One electron on the bare nuclei of C₂H₅FO₂ (SMILES OCC(O)F)

The 10 nuclei of C₂H₅FO₂ are fixed by this idealized Z-matrix, in bohr and degrees:
O1
C2 O1 2.7
C3 C2 2.9 O1 111
O4 C3 2.7 C2 110 O1 50
F5 C3 2.55 C2 111 O1 −65
H6 O1 1.85 C2 105 C3 −40
H7 C2 2.05 O1 108 H6 −165
H8 C2 2.05 O1 107 H6 80
H9 C3 2.05 C2 112 O1 170
H10 O4 1.85 C3 103 C2 −140
One nonrelativistic electron in ℝ³ has H = −½Δ − Σ Zᵢ/rᵢ in atomic units. We enclose the deepest levels of this ion, C₂H₅FO₂⁴¹⁺.

Bounds are rounded outwards (lower ones down, upper ones up). Percentages come from the printed numbers.

Near a nucleus Z, the other 9 attract by Φ + U₁ + U₂ + …, where the multipole Uₗ has the angular mean square (Mₗrˡ)²/(2l+1), so M₁ is the field. Its 1s level should be near e = −Z²/2 − Φ. Distances are shown rounded, but all sums use them unrounded.
O1: Φ = 6/2.7 + 6/4.62 + 8/5.25 + 9/5.46 + 1/1.85 + 1/3.86 + 1/3.84 + 1/6.39 + 1/6.33 ≈ 8.069, so e ≈ −40.069. The fields, 0.82 from C2, 0.30 from F5, 0.29 from H6, 0.29 from O4 and 5 more, combine to M₁ = 1.67; M₂ = 0.333 and M₃ = 0.158.
C2: Φ = 8/2.7 + 6/2.9 + 8/4.59 + 9/4.50 + 1/3.65 + 2×1/2.05 + 1/4.13 + 1/5.92 ≈ 10.438, so e ≈ −28.438. The fields, 1.1 from O1, 0.71 from C3, 0.45 from F5, 0.38 from O4 and 5 more, combine to M₁ = 1.43; M₂ = 0.287 and M₃ = 0.273.
C3: Φ = 8/4.62 + 6/2.9 + 8/2.7 + 9/2.55 + 1/4.57 + 1/4.17 + 1/4.08 + 1/2.05 + 1/3.60 ≈ 11.764, so e ≈ −29.764. The fields, 1.4 from F5, 1.1 from O4, 0.71 from C2, 0.38 from O1 and 5 more, combine to M₁ = 1.30; M₂ = 0.282 and M₃ = 0.386.
O4: Φ = 8/5.25 + 6/4.59 + 6/2.7 + 9/4.15 + 1/4.19 + 1/6.40 + 1/5.19 + 1/3.86 + 1/1.85 ≈ 8.611, so e ≈ −40.611. The fields, 0.82 from C3, 0.52 from F5, 0.29 from H10, 0.29 from O1 and 5 more, combine to M₁ = 1.75; M₂ = 0.367 and M₃ = 0.162.
F5: Φ = 8/5.46 + 6/4.50 + 6/2.55 + 8/4.15 + 1/5.52 + 1/5.07 + 1/6.24 + 1/3.81 + 1/3.88 ≈ 8.140, so e ≈ −48.640. The fields, 0.92 from C3, 0.46 from O4, 0.30 from C2, 0.27 from O1 and 5 more, combine to M₁ = 1.88; M₂ = 0.458 and M₃ = 0.140.

Cutting space into disjoint balls and their exterior, with Neumann conditions, lowers every level. For a nucleus alone in a ball of radius d, the slopes of hydrogen's regular s and p solutions at Zd give floors, in units of Z²: F (d = 1.1) has its first two levels above −0.501×81 and −0.142×81; O (d = 1) has its first two levels above −0.501×64 and −0.159×64; C (d = 0.8) has its first two levels above −0.509×36 and −0.193×36; H (d = 0.5) has no level under −3.056. In C3's ball the others attract by at most Σ Z/(distance − 0.8) ≈ 8/3.82 + 6/2.1 + 8/1.9 + 9/1.75 + 1/3.77 + 1/3.37 + 1/3.28 + 1/1.25 + 1/2.80, which rounds up to 16.4. The exterior's potential is harmonic, so it is lowest on some ball's surface. For each ball, here are that attraction, the floors under its first two levels, and the floor under the potential on its surface.
ball | others | first | second | surface
O1 | 11.4 | −43.5 | −21.6 | −19.4
C2 | 14.1 | −32.5 | −21.1 | −21.6
C3 | 16.4 | −34.8 | −23.4 | −23.9
O4 | 12.3 | −44.4 | −22.5 | −20.3
F5 | 11.8 | −52.4 | −23.4 | −20.0
H6 (the worst H) | 14.2 | −17.3 | – | −16.2
So at most 5 levels lie under ρ = −23.9, set by C3's surface, and the ground energy is at least −52.4, against −882 for the united atom.

With that count, Temple's lower bound lies about σ²/(−23.9 − e) under the energy of a trial function with variance σ². A plain 1s has σ² ≈ M₁²/Z² + 9M₂²/2Z⁴ + 45M₃²/Z⁶. The factor 1 + Σ Uₗ(1/(lZ²) + r/((l+1)Z)), over l ≤ L, cancels those multipoles and gains about 9M₁²/4Z⁴ + 15M₂²/2Z⁶ + 525M₃²/8Z⁸.
O1: σ² ≈ 1.67²/64 + 0.333²/910 + 0.158²/5825 ≈ 0.044, and with every remainder bounded it is at most 0.044, costing 0.044/16.2 = 0.0027. Polarizing gains 0.0015 + 3.2×10⁻⁶ + 9.8×10⁻⁸, and leaves σ² ≤ 0.00020, 2.4×10⁻⁵, 1.9×10⁻⁵ for L = 1, 2, 3.
C2: σ² ≈ 1.43²/36 + 0.287²/288 + 0.273²/1037 ≈ 0.057, and with every remainder bounded it is at most 0.058, costing 0.058/4.54 = 0.013. Polarizing gains 0.0036 + 1.3×10⁻⁵ + 2.9×10⁻⁶, and leaves σ² ≤ 0.00056, 0.00022, 0.00013 for L = 1, 2, 3.
C3: σ² ≈ 1.30²/36 + 0.282²/288 + 0.386²/1037 ≈ 0.047, and with every remainder bounded it is at most 0.049, costing 0.049/5.86 = 0.0084. Polarizing gains 0.0029 + 1.3×10⁻⁵ + 5.8×10⁻⁶, and leaves σ² ≤ 0.00046, 0.00028, 9.8×10⁻⁵ for L = 1, 2, 3.
O4: σ² ≈ 1.75²/64 + 0.367²/910 + 0.162²/5825 ≈ 0.048, and with every remainder bounded it is at most 0.049, costing 0.049/16.7 = 0.0029. Polarizing gains 0.0017 + 3.9×10⁻⁶ + 1.0×10⁻⁷, and leaves σ² ≤ 0.00024, 2.9×10⁻⁵, 2.3×10⁻⁵ for L = 1, 2, 3.
F5: σ² ≈ 1.88²/81 + 0.458²/1458 + 0.140²/11810 ≈ 0.044, and with every remainder bounded it is at most 0.044, costing 0.044/24.7 = 0.0018. Polarizing gains 0.0012 + 3.0×10⁻⁶ + 3.0×10⁻⁸, and leaves σ² ≤ 0.00021, 1.4×10⁻⁵, 1.1×10⁻⁵ for L = 1, 2, 3.

Lehmann's method treats the 5 functions together: if (H−λ)(H−ρ) is negative on the span of m of them, m levels lie between λ and ρ. Terms between sites are bounded by Cauchy–Schwarz. This and Ritz's upper bounds take 0.6 s of interval arithmetic. The table has each level's enclosure without polarization, its widths before rounding as L grows, and the best enclosure.
level | near | L=0 | widths at L=1, 2, 3 | best | width/Φ
1 | F5 | [−48.6417, −48.6398] | 8×10⁻⁶, 5×10⁻⁷, 4×10⁻⁷ | [−48.6410717, −48.6410712] | 6×10⁻⁶%
2 | O4 | [−40.6142, −40.6112] | 1×10⁻⁵, 2×10⁻⁶, 1×10⁻⁶ | [−40.612952, −40.612950] | 2×10⁻⁵%
3 | O1 | [−40.0722, −40.0694] | 1×10⁻⁵, 1×10⁻⁶, 1×10⁻⁶ | [−40.0710055, −40.0710044] | 1×10⁻⁵%
4 | C3 | [−29.7718, −29.7635] | 8×10⁻⁵, 5×10⁻⁵, 2×10⁻⁵ | [−29.76651, −29.76648] | 0.0003%
5 | C2 | [−28.451, −28.437] | 0.0001, 4×10⁻⁵, 2×10⁻⁵ | [−28.44152, −28.44149] | 0.0003%

The O levels spread over at least 0.541, from O4 up to O1. The C levels spread over at least 1.32, from C3 up to C2. To more digits C2's e is in [−28.4379288, −28.4379287], so level 5 lies between 0.00356 and 0.00360 below it. The balls' −52.4 was 7.7% too low.